A rotating quantum dot: 7 electrons (4 up, 3 down) with angular momentum 10 at coupling 4

In the 2D continuum and in oscillator units, 7 electrons (4 up, 3 down) have H = Σ (pᵢ² + rᵢ²)/2 + Σ 4/rᵢⱼ, with 21 pairs. Bound the lowest energy E with total angular momentum 10.

Final and intermediate bounds are rounded outwards (lower ones down, upper ones up), with their coefficients rounded in the safe direction. Gaps come from the printed bounds.

1. No repulsion. Angular momentum 10 takes at least 10 quanta, so E ≥ 10 + 7 = 17.

2. A tangent. 1/r is convex in r², so 1/r ≥ 3/(2d) − r²/(2d³) for any d > 0, which leaves a solvable oscillator. The sum of rᵢⱼ² is the particle number times the sum of squared distances from the centre of mass, so only the relative modes soften, to a frequency Ω. Here Ω² = 1 − 28/d³ and the constant is 126/d. The 10 quanta cost 1 each in the centre of mass and Ω < 1 otherwise, so with zero-point motion the oscillators give at least 1 + 16Ω. At and near the optimized d:
d = 3.3: Ω = √(1 − 28/3.3³) ≥ 0.4699 and E ≥ 1 + 16·0.4699 + 126/3.3 ≥ 46.70
d = 4.1: Ω = √(1 − 28/4.1³) ≥ 0.7705 and E ≥ 1 + 16·0.7705 + 126/4.1 ≥ 44.05

3. A determinant. Fill the unit oscillator's orbitals, labelled by right and left circular quanta: (0,0) (1,0) (2,0) (3,0) for spin up; (0,0) (1,0) (3,0) for spin down. The pair distribution follows from the form factors ⟨a|e^(ik·r)|b⟩, quoted without e^(−x/2), where x = k²/2. Each mode contributes the Laguerre polynomial Lₙ(y) on the diagonal, and the squared modulus (m!/n!)y^(n−m)[Lₘ^(n−m)(y)]² between m < n quanta, with y = x/2. The squared form factors between different orbitals are x/2 for (0,0)(1,0); x²/8 for (0,0)(2,0); x³/48 for (0,0)(3,0); x − x²/2 + x³/16 for (1,0)(2,0); 3x²/8 − x³/8 + x⁴/96 for (1,0)(3,0); 3x/2 − 3x²/2 + x³/2 − x⁴/16 + x⁵/384 for (2,0)(3,0).
The diagonal form factors sum to 7 − 5x + 7x²/8 − x³/24, whose square is 49 − 70x + 149x²/4 − 28x³/3 + 227x⁴/192 − 7x⁵/96 + x⁶/576.
Exchange removes the sum of all squared moduli, 4 + 3x²/2 − x³/2 + 11x⁴/96 − x⁵/96 + x⁶/2304 (spin up) and 3 − 3x + 4x² − 11x³/8 + 43x⁴/192 − x⁵/64 + x⁶/2304 (spin down).
Halving the rest, Σ⟨e^(ik·rᵢⱼ)⟩ = (21 − 67x/2 + 127x²/8 − 179x³/48 + 27x⁴/64 − 3x⁵/128 + x⁶/2304)e^(−x). By Fourier transformation, xʲe^(−x) adds to ⟨rˢ⟩ the Gaussian's value times (−s/2)(1 − s/2)…(j − 1 − s/2).
In Σ⟨1/rᵢⱼ⟩ the powers of x count as 1, 1/2, 3/4, 15/8, … times √(π/2), which gives (21 − 67/4 + 381/32 − 895/128 + 2835/1024 − 2835/4096 + 1155/16384)·√(π/2) ≤ 14.177.
Its centre of mass isn't in the ground state, so the determinant is kept whole, with the oscillator energy 17, half of it kinetic.

4. The upper bound. Stretching that state by t gives ⟨H⟩ ≤ 17/(2t²) + 17t²/2 + 56.708/t. At t = 1.6, E ≤ 60.53.

Result: 46.70 ≤ E ≤ 60.53. The gap is 31.8% of the trial energy's rise above step 1, 43.53.

The single tangent and the same determinant at other couplings, with gaps relative to the upper bound's rise above 17:
Coupling 0.8: 23.903 ≤ 1 + 16·√(1 − 5.6/2.56³) + 25.2/2.56 ≤ E ≤ (17/2)(1.15² + 1/1.15²) + 11.3416/1.15 ≤ 27.531, a gap of 34.5%
Coupling 2.4: 36.034 ≤ 1 + 16·√(1 − 16.8/3³) + 75.6/3 ≤ E ≤ (17/2)(1.4² + 1/1.4²) + 34.0248/1.4 ≤ 45.301, a gap of 32.7%
Coupling 6: 58.69 ≤ 1 + 16·√(1 − 42/3.7³) + 189/3.7 ≤ E ≤ (17/2)(1.77² + 1/1.77²) + 85.062/1.77 ≤ 77.41, a gap of 31.0%
Coupling 10: 79.86 ≤ 1 + 16·√(1 − 70/4.25³) + 315/4.25 ≤ E ≤ (17/2)(2.07² + 1/2.07²) + 141.77/2.07 ≤ 106.90, a gap of 30.1%
Coupling 20: 123.89 ≤ 1 + 16·√(1 − 140/5.26³) + 630/5.26 ≤ E ≤ (17/2)(2.6² + 1/2.6²) + 283.54/2.6 ≤ 167.78, a gap of 29.1%